Charge transfer with five strictly correlated electrons on 11 sites of a simple cubic lattice

A finite lattice model has five electrons, at most one per site. The sites are A (0,0,0), B (0,1,0), C (0,1,1), D (2,1,0), E (3,1,0), F (2,2,0), G (3,2,0), H (2,0,1), J (3,0,1), K (3,1,1), L (2,0,2). The Coulomb pair energy 60/r is rounded to w = 60, 42, 35, 30, 27, 24, 21, 20, 19, 18, 17 at squared distances r² = 1, 2, 3, 4, 5, 6, 8, 9, 10, 11, 13. For 0 ≤ x ≤ 0.9 the mean occupations are ρ = A 1 − x, B 0.5, C 0.3, D 0.3, E 0.3, F 0.1 + x, G 0.2, H 0.5, J 0.9, K 0.5, L 0.4. A plan is a mixture of configurations (lists of occupied sites) with these means, and V(x) is the least mean repulsion of any plan.

The pair energies are
   B  C  D  E  F  G  H  J  K  L
A 60 42 27 19 21 17 27 19 18 21
B    60 30 20 27 19 24 18 19 20
C       27 19 24 18 27 19 20 24
D          60 60 42 42 35 42 27
E             42 60 35 42 60 24
F                60 27 24 35 21
G                   24 27 42 20
H                      60 42 60
J                         60 42
K                            35

Lower bounds. For a potential u on the sites, let c be the least of repulsion minus summed u over the 462 configurations. Averaging over a plan gives V(x) ≥ c + Σ u_i ρ_i(x), a line of slope u_F − u_A. Each u below is optimal at the stated x, and a configuration that attains c is in brackets.
1. At x = 0, u = (22, 24, 9, 41, 28, 10, 0, 64, 59, 52, 26) has c = 285 − 159 = 126 (ABEJL) and Σuρ = 179.9 − 12x, so V ≥ 305.9 − 12x.
2. At x = 0.9, u = (0, 5, 5, 86, 64, 80, 58, 76, 76, 84, 40) has c = 341 − 326 = 15 (ADFHK) and Σuρ = 233 + 80x, so V ≥ 248 + 80x.
3. Lines 1 and 2 cross at x ≈ 0.63, where u = (0, 4, 5, 63, 41, 36, 15, 55, 54, 59, 16) has c = 309 − 181 = 128 (ACDJK) and Σuρ = 153.3 + 36x, so V ≥ 281.3 + 36x.
4. Lines 1 and 3 cross at x ≈ 0.51, where u = (0, 5, 6, 40, 34, 10, 4, 58, 54, 52, 20) has c = 309 − 152 = 157 (ACDJK) and Σuρ = 139.9 + 10x, so V ≥ 296.9 + 10x.
5. Lines 2 and 3 cross at x ≈ 0.76, where u = (0, 5, 6, 64, 42, 55, 33, 55, 55, 60, 17) has c = 282 − 176 = 106 (ACFJK) and Σuρ = 162 + 55x, so V ≥ 268 + 55x.
6. Lines 1 and 4 cross at x ≈ 0.41, where u = (13, 16, 1, 37, 29, 6, 0, 56, 51, 48, 17) has c = 324 − 165 = 159 (ABEHJ) and Σuρ = 146.4 − 7x, so V ≥ 305.4 − 7x.

Upper bounds. At both ends, and wherever the highest line changes, a plan attains it:
x = 0: 0.3 ABEJL + 0.1 ABGHJ + 0.1 ABHJK + 0.1 ACDHK + 0.1 ACDJK + 0.1 ACGHJ + 0.1 ADJKL + 0.1 AFHJK costs 0.3·285 + 0.1·295 + 0.1·347 + 0.1·314 + 0.1·309 + 0.1·280 + 0.1·326 + 0.1·333 = 305.9.
Lines 1 and 6, x = 0.5/5 = 0.1: 0.3 ABEJL + 0.2 AFHJK + 0.1 ABGHJ + 0.1 ACDHK + 0.1 ACDJK + 0.1 ACGHJ + 0.1 BDJKL costs 0.3·285 + 0.2·333 + 0.1·295 + 0.1·314 + 0.1·309 + 0.1·280 + 0.1·328 = 304.7.
Lines 6 and 4, x = 8.5/17 = 0.5: 0.3 BFHJK + 0.2 AEFJL + 0.2 BDGJL + 0.1 ACDJK + 0.1 ACEHJ + 0.1 ACFHK costs 0.3·336 + 0.2·275 + 0.2·280 + 0.1·309 + 0.1·309 + 0.1·283 = 301.9.
Lines 4 and 3, x = 15.6/26 = 0.6: 0.3 BFHJK + 0.2 AEFJL + 0.2 BDGJL + 0.1 ACDJK + 0.1 ACFHK + 0.1 CEFHJ costs 0.3·336 + 0.2·275 + 0.2·280 + 0.1·309 + 0.1·283 + 0.1·319 = 302.9.
Lines 3 and 5, x = 13.3/19 = 0.7: 0.3 BFHJK + 0.2 AEFJL + 0.2 BDGJL + 0.1 ACFJK + 0.1 CDFHK + 0.1 CEFHJ costs 0.3·336 + 0.2·275 + 0.2·280 + 0.1·282 + 0.1·346 + 0.1·319 = 306.5.
Lines 5 and 2, x = 20/25 = 0.8: 0.3 BFHJK + 0.2 AEFJL + 0.1 BDGJL + 0.1 BEFJL + 0.1 CDFHK + 0.1 CDFJK + 0.1 CFGHJ costs 0.3·336 + 0.2·275 + 0.1·280 + 0.1·280 + 0.1·346 + 0.1·346 + 0.1·310 = 312.
x = 0.9: 0.3 BEFJL + 0.2 BFHJK + 0.2 CFGHJ + 0.1 ADFHK + 0.1 CDFJK + 0.1 DFJKL costs 0.3·280 + 0.2·336 + 0.2·310 + 0.1·341 + 0.1·346 + 0.1·381 = 320.
Mixing neighbouring plans attains it in between, so V is exact throughout. Its greatest sag below its end-to-end chord is 12.4, and relative to that the largest gap was 45% with 2 lines, 18% with 3 and 12% with 4 or 5.

At a kink two potentials are optimal, so their difference stops a combination of counts n from fluctuating:
x | slope | in every optimal plan
0.1 | −12 → −7 | 9n(E) + 8n(G) + 4n(DFK) − n(AL) = 7, and also n(AGKL) = 2
0.5 | −7 → 10 | 2n(CE) + n(FGK) − n(H) − 14n(B) − 16n(A) = −13, and also n(AB) = 1
0.6 | 10 → 36 | 27n(F) + 24n(D) + 12n(G) + 8n(EK) + n(AJ) − 2n(H) − 3n(L) = 34, and also n(DF) = 1
0.7 | 36 → 55 | 18n(F) + 17n(G) − n(AH) = 17, and also n(FG) = 1
0.8 | 55 → 80 | 25n(FG) + 24n(K) + 23n(L) + 22n(DE) + 21n(HJ) − n(C) = 91, and also n(ABC) = 1
For any bias b between 10 and 36, V(x) − bx is least at x = 0.6.